Lehmann's bounds on two ¹B₁ levels of He₄H⁷⁺ (square pyramid, R = 1.25 bohr)

Two electrons move in the continuum around fixed nuclei: H is the apex of a square pyramid with every edge R, and He(1), He(2), He(3) and He(4) go round its base, where R = 1.25. In atomic units Ĥ = h₁ + h₂ + 1/r₁₂, with h = −∇²/2 − 1/r_H − 2/r_He(1) − 2/r_He(2) − 2/r_He(3) − 2/r_He(4). Energies omit the nuclear repulsion, 4·2/1.25 + 4·4/1.25 + 2·4/1.768 ≈ 23.725. The point group is C4v, with H at (0, 0, 0.79) and He(1) at (0.88, 0, −0.10) and the others placed by symmetry. In the sector ¹B₁ (transforming like x² − y²), the levels are E₀ ≤ E₁ ≤ …, with each multiplet counted once. Enclose the lowest few together.

Energy bounds are rounded outwards (lower ones and ρ down, upper ones up), and certified gaps are rounded up. The height above E₀ and its percentage come from the printed bounds.

The states of h below −2.1 are counted by the eigenvalues above 1 of its Birman–Schwinger kernel. Expanding that in 1925 Sturmians, with a bound on the rest, shows that eigenvalue number 27 is at most 0.966, so there are only 26: 8×a₁ + 6×e + 3×b₁ + 3×b₂. Gaussian orbitals |i⟩ approximate those, and 3×e + 2×a₁ + b₂ more allow for correlation. Bounds on their residuals prove h ≥ Σ eᵢ|i⟩⟨i| − 2.1(1 − P), where P projects on all 35. These are the main ones used below, with their radius about the centre of charge, their mean inverse distance from each kind of centre (which shows where they sit) and their e:

orbital | √⟨r²⟩ | ⟨1/r_H⟩ | ⟨1/r_He(1)⟩ | e
1a₁ | 0.878 | 1.05 | 1.14 | −8.277
1e | 1.07 | 0.82 | 1.15 | −6.710
2a₁ | 1.16 | 1.46 | 0.82 | −5.436
1b₁ | 1.21 | 0.74 | 1.17 | −5.337
2e | 1.6 | 0.77 | 0.69 | −3.714
3e | 2.1 | 0.52 | 0.60 | −3.275
2b₁ | 2.5 | 0.47 | 0.54 | −2.634
3b₁ | 2.2 | 0.51 | 0.54 | −2.494

Without repulsion a configuration has its bare energy, the sum of its e. A state with an electron outside P is only known to lie above −8.277 − 2.1 = −10.377, a ceiling on every bound from these orbitals. Bazley's projection restores part of the repulsion: by Cauchy–Schwarz, 1/r₁₂ is at least the operator that is (Q r₁₂ Q)⁻¹ on a set Q of configurations and 0 elsewhere, so that replacement lowers every level.

Alone in Q, a configuration is lifted by 1/⟨r₁₂⟩, which is less than its true ⟨1/r₁₂⟩, while the others stay at their bare energies. The lowest few are:

sector | configuration | bare | ⟨r₁₂⟩ | bare + 1/⟨r₁₂⟩ | ⟨1/r₁₂⟩
¹B₁ | 1a₁ 1b₁ | −8.277 − 5.337 = −13.614 | 1.354 | −12.88 | 1.03
¹B₁ | (1e)² | −6.710 − 6.710 = −13.420 | 1.364 | −12.69 | 1.05
¹B₁ | 1a₁ 2b₁ | −8.277 − 2.634 = −10.911 | 2.455 | −10.50 | 0.511
¹B₁ | 2a₁ 1b₁ | −5.436 − 5.337 = −10.773 | 1.588 | −10.14 | 0.763
¹B₁ | 1a₁ 3b₁ | −8.277 − 2.494 = −10.771 | 2.237 | −10.32 | 0.538
¹B₁ | 1e 2e | −6.710 − 3.714 = −10.424 | 1.708 | −9.84 | 0.766
¹B₁ | 1e 3e | −6.710 − 3.275 = −9.985 | 2.180 | −9.53 | 0.637

That projection supplies a ρ ≤ Eₙ. Take the lowest n Ritz functions ψ of K correlated Gaussians, with upper bounds λ and residuals r = (Ĥ − λ)ψ. If their matrix of (Ĥ − x)(Ĥ − ρ) has k negative eigenvalues, then at least k levels lie between x and ρ, so Eₙ₋ₖ > x. That is Lehmann's bound. Even with half its kinetic energy, h is certified to stay above −10.4. So with T the electrons' kinetic energy and any s > 0, Ĥ + c ≥ (T + s)/2 for c = 20.8 + s/2. Dividing the product by Ĥ + c gives a weighted bound, in which (ρ + c)μ takes the place of ‖r‖² when x is near λ, for a certified μ ≥ 2⟨r|(T + s)⁻¹|r⟩. For comparison, "one by one" estimates the gap from applying that to single functions from the top down, each taking as its ρ the better of the result for the level above and Bazley's bound on it.

¹B₁ has 10·3 (a₁⊗b₁) + 9·10/2 (e⊗e) = 75 configurations. With Q made from the lowest orbitals:

orbitals | size of Q | E₀ ≥ | E₁ ≥ | E₂ ≥
3 | 1 | −13.614 | −12.688 | −10.911
5 | 3 | −12.981 | −12.395 | −10.911
7 | 4 | −12.973 | −12.385 | −10.911
12 | 10 | −12.972 | −12.357 | −10.911
17 | 22 | −12.961 | −12.329 | −10.771
26 | 45 | −12.960 | −12.323 | −10.484
31 | 63 | −12.952 | −12.286 | −10.479
35 | 75 | −12.952 | −12.276 | −10.478

Take n = 2, ρ = −10.478, s = 5 and c = 23.3. In brackets is each Ritz value's gap to its weighted lower bound, with both rounded outwards:

K | λ₀ | λ₁ | seconds
4 | −12.824 (1.057) | −12.014 (1.528) | 0.6
8 | −12.908 (0.263) | −12.092 (0.638) | 1.2
16 | −12.928 (0.095) | −12.126 (0.201) | 3.1
32 | −12.935 (0.025) | −12.137 (0.034) | 10
64 | −12.9372 (0.0036) | −12.1390 (0.0067) | 32
128 | −12.93746 (0.00048) | −12.13937 (0.00096) | 110

At K = 128, the certified gaps compare with the estimates from the matrix's diagonal alone:

level | ‖r‖²/(ρ − λ) | unweighted gap | μ(ρ + c)/(ρ − λ) | weighted gap | one by one
E₀ | 0.448/2.45946 ≈ 0.18 | 0.19 | 8.95×10⁻⁵·12.822/2.45946 ≈ 0.00047 | 0.00048 | 0.0013
E₁ | 0.545/1.66137 ≈ 0.33 | 0.33 | 0.000123·12.822/1.66137 ≈ 0.00095 | 0.00096 | 0.00095

level | leading configurations (uncertified) | best enclosure | height above E₀
E₀ | 1a₁ 1b₁ 61%, (1e)² 38% | [−12.93794, −12.93746] | —
E₁ | (1e)² 60%, 1a₁ 1b₁ 37% | [−12.14033, −12.13937] | [0.79713, 0.79857] (±0.090%)